Adsorbed layer on the two-sublattice honeycomb lattice, with a hard core, V₃, V₄, ε_A and ε_B

The infinite two-sublattice honeycomb lattice consists of the integer points (x, y) with x − y ≡ 1 (type A) or 2 (type B) mod 3, with metric R² = x² + xy + y². Each site has an occupation n = 0 or 1, and H = Σ V nᵢnⱼ, counting each pair once, with couplings labelled by symmetry class. No two particles may form a pair of class 1, 2 or 2′. A particle also costs ε_A on type A and ε_B on type B. The particles model adatoms on the fcc (A) and hcp (B) hollows of a (111) face, ignoring any lower symmetry of the substrate.

class | R² | example | pairs per site
1 | 1 | (1,0) to (0,1), A–B | 3/2
2 | 3 | (1,0) to (0,2), A–A | 3/2
2′ | 3 | (2,0) to (0,1), B–B | 3/2
3 | 4 | (1,0) to (−1,0), A–B | 3/2
4 | 7 | (−2,0) to (0,1), A–B | 3

Bound the least energy per site E₀ at each coverage θ from 0 to close packing, for (V₃, V₄, ε_A, ε_B) = (8, 1, 0, 4), (5, 1, 1, 0), (5, −4, 0, 0), (5, 4, 0, 3) and (6, 5, 2, 0).

With spatial averages θ = ⟨n⟩ and P = ⟨nᵢnⱼ⟩, the energy per site is E = (3/2)V₃P₃ + 3V₄P₄ + (1/2)ε_A θ_A + (1/2)ε_B θ_B. An inequality that holds in every state of a small cluster can be averaged over all the cluster's symmetry images. That makes it a linear constraint on these moments in any configuration, periodic or not. Below, a, b, c, … are the values on a cluster's sites, in order, and brackets give the classes of their pairs. Coexisting domains of two structures attain the chord between their points (θ, E). Kanamori's method proves a chord to be E₀ by writing E minus the chord as a sum of nonnegative terms. Overall θ = (θ_A + θ_B)/2.

For (8, 1, 0, 4), E = 2θ_B + 12P₃ + 3P₄. A search of periodic cells suggests these structures, with moments (θ_A, θ_B, P₃, P₄):
I: the empty lattice; (0, 0, 0, 0); θ = 0, E = 0
II: particles only at (1,0), with periods (3,0), (0,3) (6-site √3×√3 cell); (1/3, 0, 0, 0); θ = 1/6, E = 0
III: particles only where 4x − y ≡ 1, 11 mod 12 (8-site cell); (1/4, 1/4, 1/6, 1/12); θ = 1/4, E = 11/4

Chord I–II is exact, as E = 2θ_B + 12P₃ + 3P₄ ≥ 0.
On the right triangle a (−1,0), b (1,0), c (0,2) [types BAA; bc excluded; ab in class 3; ac in 4], the integer N = b+c−a has ⟨N⟩ = 2θ_A − θ_B and ⟨N²⟩ = 2θ_A + θ_B − 2P₃ − 2P₄, so N(N−1) ≥ 0 gives L₁ = θ_B − P₃ − P₄ ≥ 0.
On the 6-site cluster a (1,0), b (2,0), c (−1,1), d (0,1), e (0,2), f (1,2) [types ABABAB; ab, ac, ad, ae, bd, bf, cd, ce, de, df, ef excluded; af, be in 3; bc, cf in 4], N = a+b+c+d+e+f has ⟨N⟩ = 3θ_A + 3θ_B and ⟨N²⟩ = 3θ_A + 3θ_B + 4P₃ + 4P₄, so (N−1)(N−2) ≥ 0 gives L₂ = 1 − 3θ_A − 3θ_B + 2P₃ + 2P₄ ≥ 0.
On the regular hexagon a (1,0), b (2,0), c (0,1), d (2,1), e (0,2), f (1,2) [types ABBAAB; ab, ac, ad, ae, bc, bd, bf, ce, cf, de, df, ef excluded; af, be, cd in 3], N = a+b+c+d+e+f has ⟨N⟩ = 3θ_A + 3θ_B and ⟨N²⟩ = 3θ_A + 3θ_B + 6P₃, so (N−1)(N−2) ≥ 0 gives L₃ = 1 − 3θ_A − 3θ_B + 3P₃ ≥ 0.
Chord II–III is exact, as E − (33θ − 11/2) = 2L₁ + (5/2)L₂ + 3L₃ ≥ 0.
On (0,−1), (2,0), (0,1) [types ABB; bc excluded; ac in 3; ab in 4], (b+c−a)(b+c−a−1) ≥ 0 gives L₄ = θ_A − P₃ − P₄ ≥ 0.
Also 1/4 − θ = (1/4)L₁ + (1/4)L₂ + (1/4)L₄, so III is close-packed.

So at chemical potential μ the ground state has θ = 1/6 for 0 < μ < 33. A linear program at fixed θ also bounds E₀, starting from the range that the one-site moments leave each term alone (Fréchet's inequalities). The table gives its bound at the θ of II and III as larger clusters are admitted, and the worst gap there, relative to |E| = 11/4 of III.

θ | 1/6 | 1/4 | gap
each term alone (Fréchet) | 0 | 0 | 100%
plus L on ≤ 3 sites | 0 | 0 | 100%
plus L on ≤ 6 sites | 0 | 11/4 | 0

For (5, 1, 1, 0), E = (1/2)θ_A + (15/2)P₃ + 3P₄. The candidates are:
I: θ = 0, E = 0
IV: particles only at (0,1), with periods (3,0), (0,3) (6-site √3×√3 cell); (0, 1/3, 0, 0); θ = 1/6, E = 0
III: θ = 1/4, E = 13/8

Chord I–IV is exact, as E = (1/2)θ_A + (15/2)P₃ + 3P₄ ≥ 0.
Chord IV–III is exact, as E − ((39/2)θ − 13/4) = (7/4)L₂ + (3/2)L₃ + (1/2)L₄ ≥ 0.
So θ = 1/6 for 0 < μ < 39/2. At θ = 1/4 the linear program's bound, with Fréchet's inequalities always kept, drops from 13/8 to 4/3 without L₂, 7/8 without L₃ and 19/12 without L₄. No other single L matters there.

For (5, −4, 0, 0), E = (15/2)P₃ − 12P₄. The candidates are:
I: θ = 0, E = 0
V: particles only where 4x − y ≡ 1, 8 mod 18 (12-site cell); (1/6, 1/6, 0, 1/12); θ = 1/6, E = −1
III: θ = 1/4, E = 1/4

On a (1,0), b (2,0), c (0,1), d (1,3) [types ABBA; ab, ac, bc excluded; bd, cd in 4; ad in a further class 5, with R² = 9], N = a+b+c−d has ⟨N⟩ = 2θ_B and ⟨N²⟩ = 2θ_A + 2θ_B − 4P₄ − 2P₅, so N(N−1) ≥ 0 gives θ_A − 2P₄ − P₅ ≥ 0. On a (0,−1), b (2,0), c (−1,1), d (0,2) [types ABAA; ac, cd excluded; bd in 3; ab, bc in 4; ad in 5], N = a−b+c+d has ⟨N⟩ = 3θ_A − θ_B and ⟨N²⟩ = 3θ_A + θ_B − 2P₃ − 4P₄ + 2P₅, so N(N−1) ≥ 0 gives θ_B − P₃ − 2P₄ + P₅ ≥ 0. Adding these two cancels P₅ and leaves L₅ = θ_A + θ_B − P₃ − 4P₄ ≥ 0.
Chord I–V is exact, as E + 6θ = 3L₅ + (21/2)P₃ ≥ 0.
Chord V–III is exact, as E − (15θ − 7/2) = (7/2)L₃ + 3L₅ ≥ 0.
So θ = 1/6 for −6 < μ < 15. At θ = 1/6 the linear program's bound drops from −1 to −2 without L₅. No other single L matters there.

For (5, 4, 0, 3), E = (3/2)θ_B + (15/2)P₃ + 12P₄. The candidates are:
I: θ = 0, E = 0
II: θ = 1/6, E = 0
VI: particles only at (1,0), (1,2), with periods (2,2), (−2,4) (8-site 2×2 cell); (1/4, 1/4, 1/4, 0); θ = 1/4, E = 9/4

Chord I–II is exact, as E = (3/2)θ_B + (15/2)P₃ + 12P₄ ≥ 0.
Chord II–VI is exact, as E − (27θ − 9/2) = (3/2)L₁ + (9/2)L₂ + (9/2)P₄ ≥ 0.
So θ = 1/6 for 0 < μ < 27. At θ = 1/4 the linear program's bound drops from 9/4 to 3/2 without L₂. No other single L matters there.

For (6, 5, 2, 0), E = θ_A + 9P₃ + 15P₄. The candidates are:
I: θ = 0, E = 0
IV: θ = 1/6, E = 0
VI: θ = 1/4, E = 5/2

Chord I–IV is exact, as E = θ_A + 9P₃ + 15P₄ ≥ 0.
Chord IV–VI is exact, as E − (30θ − 5) = 5L₂ + L₄ + 6P₄ ≥ 0.
So θ = 1/6 for 0 < μ < 30. At θ = 1/4 the linear program's bound drops from 5/2 to 5/3 without L₂. No other single L matters there.

The searches whose results were kept took 0.04 s, with candidate clusters and inequalities already listed.